Lowest level of a quantum-well structure with 150 meV barriers

In this cross-section the outer rectangles reach to infinity. The inner columns are 6, 3 and 3 nm wide, and the inner rows, from the top, 3, 6 and 5 nm high.

  1    2   [3]   4    5
  6    7   [8]  [9] [10]
 11  [12] [13] [14]  15
 16  [17]  18  [19]  20
 21   22   23   24   25

Brackets mark the well material, with V = 0 and effective mass m = 0.067. Elsewhere V = 150 meV and m = 0.084. Bound the lowest level E of −∇·c∇ + V in the plane, where c = (38.1/m) meV·nm², and its binding energy below the continuum of the quantum wells. Where is the coarse lower bound's slack?

Bounds, including those on the binding energy, are rounded outwards (lower ones down, upper ones up). Gaps and binding energies come from the printed bounds.

In meV and nm, c = 568.7 in the well and 453.6 outside. Motion along any one column or row costs at least that line's one-dimensional lowest level ε.

line | well widths | ε ≥
column 1, 6, 11, 16, 21 | no well | 150
column 2, 7, 12, 17, 22 | 11 nm | 23.5
column 3, 8, 13, 18, 23 | unbounded | 0
column 4, 9, 14, 19, 24 | 14 nm | 16.5
column 5, 10, 15, 20, 25 | 3 nm | 93.3
row 1, 2, 3, 4, 5 | 3 nm | 93.3
row 6, 7, 8, 9, 10 | unbounded | 0
row 11, 12, 13, 14, 15 | 12 nm | 20.8
row 16, 17, 18, 19, 20 | 6 nm and 3 nm | 49
row 21, 22, 23, 24, 25 | no well | 150

The outermost lines put the continuum's edge between 93.3607 and 93.3608. With ε as the potential along the other axis, and the smaller c throughout, the adiabatic bound is E ≥ 29.9 by columns and 34.2 by rows. Hard walls around a 12×6 nm rectangle give E ≤ 568.7×5π²/144 ≤ 194.9, too high to show binding.

Hersch's method gives each shared border its own number p, and adds p∫ψ² over that border to the energy on one side and −p∫ψ² on the other, which changes nothing in total. Each rectangle then separates into intervals with these Robin coefficients at their ends (c∂ψ/∂n + pψ = 0), and E is at least the lowest rectangle's level. The table gives each interval's two coefficients and its ground state, with rounded constants and coordinates measured within the rectangle, and adds up the exact levels, each rounded down.

rectangle | x ends: ground state | y ends: ground state | level ≥
1 | (open, −124): exp(0.273x) | (−176, open): exp(−0.388y) | 150 − 33.9 − 68.3 = 47.8
2 | (124, −182): cosh(0.402x + 0.83) | (−114, open): exp(−0.251y) | 150 − 73.5 − 28.7 = 47.8
3 | (182, 108): cos(0.384x − 0.69) | (−144, open): exp(−0.253y) | 84.0 − 36.5 = 47.5
4 | (−108, 80): cosh(0.258(3−x) + 0.84) | (−180, open): exp(−0.397y) | 150 − 30.2 − 71.5 = 48.3
5 | (−80, open): exp(−0.176x) | (−200, open): exp(−0.441y) | 150 − 14.2 − 88.2 = 47.6
6 | (open, −146): exp(0.322x) | (−160, 176): sinh(0.348(3−y) + 1.5) | 150 − 47.0 − 55.0 = 48.0
7 | (146, −120): sinh(0.262x + 1.1) | (−172, 114): cosh(0.395(3−y) + 0.75) | 150 − 31.2 − 70.9 = 47.9
8 | (120, 36): cos(0.285x − 0.64) | (−78, 144): sin(0.0595(3−y) + 0.23) | 46.2 + 2.0 = 48.2
9 | (−36, 124): cos(0.181x + 0.34) | (−36, 180): cos(0.226y + 0.27) | 18.5 + 29.0 = 47.5
10 | (−124, open): exp(−0.218x) | (68, 200): cos(0.363y − 0.32) | −27.1 + 74.8 = 47.7
11 | (open, −234): exp(0.516x) | (18, 160): sin(0.206(6−y) + 0.53) | 150 − 120.8 + 19.1 = 48.3
12 | (234, −10): sin(0.177x + 0.41) | (62, 172): cos(0.228y − 0.45) | 17.9 + 29.6 = 47.5
13 | (10, 48): cos(0.179x − 0.098) | (138, 78): cos(0.227y − 0.82) | 18.2 + 29.3 = 47.5
14 | (−48, 202): sin(0.217(3−x) + 0.55) | (118, 36): cos(0.191y − 0.83) | 26.8 + 20.7 = 47.5
15 | (−202, open): exp(−0.445x) | (48, −68): cosh(0.159y + 0.80) | 150 − 90.0 − 11.5 = 48.5
16 | (open, −230): exp(0.507x) | (162, −18): sin(0.178y + 0.46) | 150 − 116.7 + 14.3 = 47.6
17 | (230, 116): cos(0.271x − 0.98) | (246, −62): sin(0.106y + 0.24) | 41.7 + 6.4 = 48.1
18 | (−116, −36): cosh(0.364(3−x) − 0.22) | (162, −138): sinh(0.302y + 1.2) | 150 − 60.2 − 41.4 = 48.4
19 | (36, 220): cos(0.343x − 0.18) | (246, −118): sinh(0.182y + 0.45) | 66.8 − 18.8 = 48.0
20 | (−220, open): exp(−0.485x) | (178, −48): sin(0.103y + 0.26) | 150 − 106.8 + 4.8 = 48.0
21 | (open, −140): exp(0.309x) | (open, −162): exp(0.357y) | 150 − 43.3 − 57.9 = 48.8
22 | (140, 104): cos(0.263x − 0.86) | (open, −246): exp(0.542y) | 150 + 31.4 − 133.5 = 47.9
23 | (−104, 0): cosh(0.312(3−x)) | (open, −162): exp(0.357y) | 150 − 44.3 − 57.9 = 47.8
24 | (0, 120): cos(0.263x) | (open, −246): exp(0.542y) | 150 + 31.3 − 133.5 = 47.8
25 | (−120, open): exp(−0.265x) | (open, −178): exp(0.392y) | 150 − 31.8 − 69.9 = 48.3

Hence E ≥ 47.5, set by rectangles 3, 9, 12, 13 and 14. Subdividing tightens this. Each row below uses the optimal p on its grid for the lower bound, and Rayleigh–Ritz with piecewise biquadratic functions for the upper one. Those end in exponential tails.

parts per inner side | per open side | numbers p | lower | upper | gap/binding | time
1 | 1 | 40 | 47.77 | 49.64 | 4.2% | 9 ms
2 | 2 | 180 | 48.42 | 48.87 | 1.0% | 20 ms
4 | 4 | 760 | 48.66 | 48.77 | 0.25% | 70 ms
8 | 8 | 3120 | 48.732 | 48.760 | 0.063% | 0.3 s
16 | 17 | 13284 | 48.7518 | 48.7585 | 0.015% | 1.6 s

It binds by 44.6022 to 44.6090 meV (the table divides by the first), where the adiabatic bound allows 59.2 and the certificate 45.9.

With undivided rectangles, the best p makes all 25 levels equal, and their Lagrange multipliers act as probabilities. On the best trial state the 25 inequalities have a total slack of 48.7585 − 47.77 ≈ 0.99. The shares, uncertified, are:

rectangle | multiplier | trial probability | slack
12 | 27.2% | 27.8% | 26.1%
13 | 20.7% | 20.7% | 13.4%
14 | 11.9% | 12.1% | 3.1%
17 | 11.4% | 10.9% | 10.2%
8 | 5.7% | 5.4% | 2.9%
9 | 4.5% | 4.2% | 1.0%
18 | 2.9% | 3.3% | 6.2%
7 | 2.5% | 2.8% | 12.7%
19 | 2.1% | 2.3% | 1.8%
15 | 2.1% | 2.2% | 9.4%
3 | 1.9% | 1.8% | 1.3%
10 | 2.1% | 1.6% | 3.9%
11 | 1.1% | 1.2% | 0.4%
4 | 1.0% | 0.9% | 2.8%
16 | 0.7% | 0.6% | 0.2%
2 | 0.5% | 0.6% | 1.4%
20 | 0.4% | 0.4% | 0.6%
5 | 0.5% | 0.4% | 0.7%
6 | 0.1% | 0.1% | 0.6%
the other six together | 0.7% | 0.7% | 1.3%